No⁴⁸⁺ with a weaker or stronger exclusion principle

No⁴⁸⁺ (xenon-like nobelium) has 54 electrons and a fixed nucleus, with H = Σᵢ(−½∇ᵢ² − 102/rᵢ) + W (continuum, nonrelativistic, atomic units), where W sums 1/rᵢⱼ over 1431 pairs. Suppose that the electrons were fermions with g spin states: g = 2 is the real case, and g = 54 has the same lowest energy as bosons. Bound the lowest energy E(g) for g = 1, 2, 4, 6, 12 and 54.

Bounds on energies and on their ratios are rounded outwards (lower ones down, upper ones up). Gaps and percentages come from the printed numbers.

Without W, shell n holds gn² particles at −5202/n²:

g | shell populations | Σ 1/(2n²) | E(g) ≥
1 | 1, 4, 9, 16, 24 | 62/25 | −25802
2 | 2, 8, 18, 26 | 61/16 | −39666
4 | 4, 16, 34 | 53/9 | −61268
6 | 6, 24, 24 | 22/3 | −76296
12 | 12, 42 | 45/4 | −117045
54 | 54 | 27 | −280908

Smearing the 54 electrons to Gaussians of width s lowers their repulsion, and their difference from a screening charge (charges q shaped like exp(−r²/a²)) has a positive Coulomb energy. Dropping that square gives Onsager's inequality W ≥ Σᵢu(rᵢ) − D, with u(r) = maxₛ[Σq erf(r/√(a² + s²))/r − 1/(√(2π)s)] and D = ΣΣqq′/√(π(a² + a′²)). That leaves independent electrons, whose lowest levels we add up. This holds for every g, with g(2l + 1) places in each level of −½∇² − 102/r + u.

For g = 1, (q, a) = (1.8, 0.023), (5.2, 0.063), (14.8, 0.15), (32.2, 0.37) gives D ≤ 4843.96 and, per electron, the lower bounds 1s −4864.67, 2s −1013.97, 2p³ −1003.07, 3s −353.02, 3p³ −346.33, 3d⁵ −333.19, 4s −154.66, 4p³ −150.73, 4d⁵ −143.07, 4f⁷ −132.10, 5s −81.44, 5p³ −79.23, 5d⁵ −74.95, 5f⁷ −68.92, 5g⁸ −61.51, so E(1) ≥ −15861.11 − 4843.96 ≥ −20706. Hartree–Fock for 1s 2s 2p³ 3s 3p³ 3d⁵ 4s 4p³ 4d⁵ 4f⁷ 5s 5p³ 5d⁵ 5f⁷ 5g⁸ gives E(1) ≤ −20512.

For g = 2, (q, a) = (1.6, 0.014), (5.7, 0.039), (15, 0.097), (31.4, 0.24) gives D ≤ 7536.59 (the unrounded sum of self-energies near 72.9, 332, 925, 1639 and cross terms near 248, 276, 236, 923, 831, 2053) and, per electron, the lower bounds 1s² −4686.00, 2s² −900.47, 2p⁶ −878.65, 3s² −292.61, 3p⁶ −281.51, 3d¹⁰ −260.41, 4s² −128.05, 4p⁶ −122.65, 4d¹⁰ −112.53, 4f⁸ −98.84, so E(2) ≥ −24231.24 − 7536.59 ≥ −31768. Hartree–Fock for [Kr] 4d¹⁰ 4f⁸ gives E(2) ≤ −31362.

For g = 4, (q, a) = (3.1, 0.012), (11.4, 0.04), (24.2, 0.11), (15.3, 0.17) gives D ≤ 12172.77 and, per electron, the lower bounds 1s⁴ −4422.17, 2s⁴ −758.85, 2p¹² −720.36, 3s⁴ −233.80, 3p¹² −217.80, 3d¹⁸ −188.42, so E(4) ≥ −36308.76 − 12172.77 ≥ −48482. Hartree–Fock for 1s⁴ 2s⁴ 2p¹² 3s⁴ 3p¹² 3d¹⁸ gives E(4) ≤ −47699.

For g = 6, (q, a) = (2.5, 0.0087), (3.6, 0.019), (19.8, 0.046), (28.1, 0.15) gives D ≤ 14637.90 and, per electron, the lower bounds 1s⁶ −4248.26, 2s⁶ −703.88, 2p¹⁸ −652.31, 3s⁶ −224.23, 3p¹⁸ −206.78, so E(6) ≥ −46521.84 − 14637.90 ≥ −61160. Hartree–Fock for 1s⁶ 2s⁶ 2p¹⁸ 3s⁶ 3p¹⁸ gives E(6) ≤ −60108.

For g = 12, (q, a) = (3.1, 0.0072), (7.6, 0.015), (28.5, 0.05), (14.7, 0.085) gives D ≤ 24673.98 and, per electron, the lower bounds 1s¹² −3816.12, 2s¹² −545.05, 2p³⁰ −472.12, so E(12) ≥ −66497.64 − 24673.98 ≥ −91172. Hartree–Fock for 1s¹² 2s¹² 2p³⁰ gives E(12) ≤ −89292.

For g = 54, (q, a) = (2.6, 0.0047), (14.1, 0.0095), (25.2, 0.016), (12.1, 0.029) gives D ≤ 74558.60 (the unrounded sum of self-energies near 574, 8349, 15834, 2014 and cross terms near 3903, 4433, 1208, 21547, 6309, 10388) and, per electron, the lower bounds 1s⁵⁴ −2400.45, so E(54) ≥ −129624.30 − 74558.60 ≥ −204183. Hartree–Fock for 1s⁵⁴ gives E(54) ≤ −198154. By hand, 54 copies of exp(−ζr) with ζ = 102 − 5 × 53/16 = 85.4375 give −54ζ²/2 ≤ −197088.

Each gap, split by evaluating the steps in the determinant, against its exchange and self-interaction energy X (uncertified):

g | gap | gap/upper bound's size | smearing loss | dropped square | the rest | X | gap/X
1 | 194 | 0.95% | 72 | 120 | 2 | 342 | 0.57
2 | 406 | 1.3% | 178 | 225 | 3 | 429 | 0.95
4 | 783 | 1.6% | 354 | 424 | 5 | 550 | 1.4
6 | 1052 | 1.8% | 470 | 576 | 6 | 602 | 1.7
12 | 1880 | 2.1% | 815 | 1052 | 13 | 801 | 2.3
54 | 6029 | 3.0% | 2385 | 3603 | 41 | 1400 | 4.3

Thomas–Fermi theory would make E proportional to g^(2/3), which ratios of the bounds can test.

g | (g/2)^(2/3) | E(g)/E(2), certified | that scaling is
1 | 0.630 | 0.645 to 0.661 | too small
4 | 1.587 | 1.501 to 1.546 | too large
6 | 2.080 | 1.892 to 1.951 | too large
12 | 3.302 | 2.810 to 2.908 | too large
54 | 9.000 | 6.237 to 6.511 | too large

So the exclusion principle costs No⁴⁸⁺ between 166386 and 172821 hartree.